Euler–Rayleigh sums for a finite-range well in three dimensions

A particle in three dimensions has H = p² − λv, with ħ = 1, v = (1 − r)² for r < 1 and v = 0 beyond. Enclose the coupling λ₁ above which it has a negative level. Also bound the next such coupling λ₂ with the same symmetry.

Bounds are rounded outwards (lower ones down, upper ones up). Gaps and percentages come from the rounded numbers as printed.

The lowest state f is radial. Here ∇²f = f″ + 2f′/r, with weight r². At zero energy f ∝ 1/r outside, so f′(1) = −f(1). The regular solution of −∇²f = λvf is Σ(−λ)ᵏfₖ, with f₀ = 1, and each rⁿ in vfₖ puts rⁿ⁺²/((n + 2)(n + 3)) into fₖ₊₁. With cₖ = fₖ(1) + fₖ′(1), Σ(−λ)ᵏcₖ is entire of order ½ and equals Π(1 − λ/λⱼ). Newton's identities give sₖ = Σλⱼ⁻ᵏ, and sₖ^(−1/k) < λ₁ < sₖ₋₁/sₖ.

Order 1:
  f₁ = r²/6 − r³/6 + r⁴/20
  c₁ = 1/2 − 2/3 + 1/4 = 1/12
  s₁ = c₁ = 1/12
so λ₁ ≥ 12.

Order 2:
  f₂ = r⁴/120 − r⁵/60 + 11r⁶/840 − r⁷/210 + r⁸/1440
  c₂ = 1/24 − 1/10 + 11/120 − 4/105 + 1/160 = 1/672
  s₂ = c₁s₁ − 2c₂ = 1/144 − 1/336 = 1/252
so λ₁ ≥ 15.87 and λ₁ ≤ 21.

Order 3:
  f₃ = r⁶/5040 − r⁷/1680 + 23r⁸/30240 − r⁹/1890 + 47r¹⁰/221760 − 31r¹¹/665280 + r¹²/224640
  c₃ = 1/720 − 1/210 + 23/3360 − 1/189 + 47/20160 − 31/55440 + 1/17280 = 1/88704
  s₃ = c₁s₂ − c₂s₁ + 3c₃ = 1/3024 − 1/8064 + 1/29568 = 1/4158
so λ₁ ≥ 16.08 and λ₁ ≤ 16.5.

Order 4:
  f₄ = r⁸/362880 − r⁹/90720 + 13r¹⁰/665280 − r¹¹/49896 + 193r¹²/14826240 − 19r¹³/3459456 + 17r¹⁴/11531520 − r¹⁵/4324320 + r¹⁶/61102080
  c₄ = 1/40320 − 1/9072 + 13/60480 − 1/4158 + 193/1140480 − 19/247104 + 17/768768 − 1/270270 + 1/3594240 = 1/21288960
  s₄ = c₁s₃ − c₂s₂ + c₃s₁ − 4c₄ = 1/49896 − 1/169344 + 1/1064448 − 1/5322240 = 13/873180
so λ₁ ≥ 16.0986 and λ₁ ≤ 16.1539.

So 16.0986 ≤ λ₁ ≤ 16.1539, a gap of 0.34% of λ₁ itself. Numerically (uncertified) λ₁ ≈ 16.10095. On the same scale the lower bounds 12.0000, 15.8700, 16.0800 and 16.0986 miss it by 25%, 1.4%, 0.13% and 0.015%, and the upper bounds 21.0000, 16.5000 and 16.1539 by 30%, 2.5% and 0.33%.

Removing the first term from s₂, which works best, gives λ₂ ≥ (1/252 − 1/16.1539²)^(−1/2) ≥ 85.7, against about 105.0 (uncertified).